How much charge puts PN²¹⁺'s 2pπ level at −50?

An electron in ℝ³ has H = −½Δ − λ(15/r_A + 7/r_B) in atomic units, with A and B fixed 0.2 apart. 2pπ is the lowest level with axial angular momentum 1. We enclose the coupling λ at which its energy is −50.

Bounds are rounded outwards (lower ones down, upper ones up), and the denominator ⟨P·WP⟩ is rounded down. Gaps come from the printed bounds.

Put ξ = (r_A+r_B)/0.2, η = (r_B−r_A)/0.2 and ψ = (x+iy)e^(−ξ)P(ξ,η), with AB along z. Times 2r_Ar_B, the equation becomes LP = λWP, with W = 4.4ξ + 1.6η ≥ 2.8 and
LP = −(ξ²−1)(P_ξξ − 2P_ξ) − 4ξ(P_ξ − P) − (1−η²)(P_ηη − P) + 4ηP_η.
L is symmetric for the weight [(ξ²−1)(1−η²)]e^(−2ξ), under which ξ and η are independent, with ⟨ξ⟩ = 13/6, ⟨ξ²⟩ = 16/3, ⟨ξ³⟩ = 15, ⟨ξ⁴⟩ = 289/6, ⟨η²⟩ = 1/5, ⟨η⁴⟩ = 3/35, ⟨η⁶⟩ = 1/21 and ⟨η⁸⟩ = 1/33.

λ is the lowest eigenvalue of this problem, and Temple's bound needs a floor ρ under the second. The values of 1/λ are the eigenvalues of the attraction relative to −½Δ + 50. For one charge Z they are (1/10)Z times 1/2 (once), 1/3, 1/4, …, from hydrogen's levels at m = 1. By Weyl's inequality, the sum's second is at most A's second plus B's first. So 1/λ₂ ≤ (3/2)(1/3) + (7/10)(1/2), and ρ = 20/17 will do. Adding the two top ones already gives λ ≥ 10/11.

L acts as
L(1) = 1 + 4ξ − η²,
L(η) = 5η + 4ξη − η³,
L(η²) = −2 + 11η² + 4ξη² − η⁴,
L(ξ) = −2 − 3ξ + 6ξ² − ξη²,
so P = 23 + ξ + 10η + 4η² has LP = 13 + 89ξ + 50η + 6ξ² + 40ξη + 21η² + 15ξη² − 10η³ − 4η⁴ and WP = 101.2ξ + 36.8η + 4.4ξ² + 45.6ξη + 16η² + 17.6ξη² + 6.4η³.
Then ⟨P·LP⟩/⟨P·WP⟩ ≈ 6798.181/6952.752, the mean, is between 0.97776 and 0.97777, so λ ≤ 0.97777. The residual f = LP − 0.98WP is
13 − 10.176ξ + 13.936η + 1.688ξ² − 4.688ξη + 5.32η² − 2.248ξη² − 16.272η³ − 4η⁴.
Averaged over η, f² is about 201.21 − 305.19ξ + 163.85ξ² − 35.872ξ³ + 2.8493ξ⁴, and its exact coefficients give ⟨f²⟩ ≤ 13.1. The variance is at most ⟨f²/W⟩/⟨P·WP⟩, and W ≥ 2.8 puts that under 13.1/(2.8×6952.752) ≤ 0.000673. Temple's bound, mean − variance/(ρ − mean), is λ ≥ 0.97776 − 0.000673/(20/17 − 0.97777) ≥ 0.9743.

Goerisch's device recovers what W ≥ 2.8 wastes: for any polynomial w, ⟨f²/W⟩ ≤ 2⟨fw⟩ − ⟨Ww²⟩ + ⟨(f−Ww)²⟩/2.8. From 4.68 at w = 0, the best w of degrees (0,1) in ξ and η gives 3.34 (λ ≥ 0.97534), (1,2) gives 2.94 (λ ≥ 0.97563), (1,4) gives 2.29 (λ ≥ 0.97610), (2,6) gives 1.46 (λ ≥ 0.97670) and (4,8) gives 1.23 (λ ≥ 0.97686).

At w = 0, dropping any term but the 23 from 23 + ξ + 10η + 4η² leaves [0.880, 0.992] without 10η, [0.955, 0.979] without 4η² and [0.966, 0.979] without ξ.

Lehmann's method maximizes Temple's bound over all P of given degrees in ξ and η, still with ρ = 20/17. The small w has the same degrees as P, and the large w, which the gap refers to, one more in ξ and two more in η. Each row raises whichever degree turns out to help more.
degrees | λ ≥ (small w) | λ ≥ (large w) | λ ≤ | gap/λ | time
(0,0) | 0.869 | 0.947 | 0.994 | 4.8% | 2 ms
(0,1) | 0.950 | 0.968 | 0.980 | 1.2% | 3 ms
(0,2) | 0.9684 | 0.9742 | 0.9786 | 0.45% | 5 ms
(1,2) | 0.97598 | 0.97693 | 0.97764 | 0.073% | 8 ms
(2,2) | 0.97670 | 0.97724 | 0.97759 | 0.036% | 20 ms
(2,3) | 0.977387 | 0.977478 | 0.977561 | 0.0085% | 30 ms
(3,3) | 0.977503 | 0.977533 | 0.977557 | 0.0025% | 50 ms
(4,3) | 0.977526 | 0.977544 | 0.977556 | 0.0012% | 90 ms
(4,4) | 0.9775475 | 0.9775512 | 0.9775551 | 0.00040% | 0.1 s

By scaling, charges 15 and 7 at the distance 0.2λ have the energy (−50)/λ². By the virial theorem, distance times energy falls as they part, so PN²¹⁺ at 0.2 has 2pπ below (−50)/0.977556 ≤ −51.14.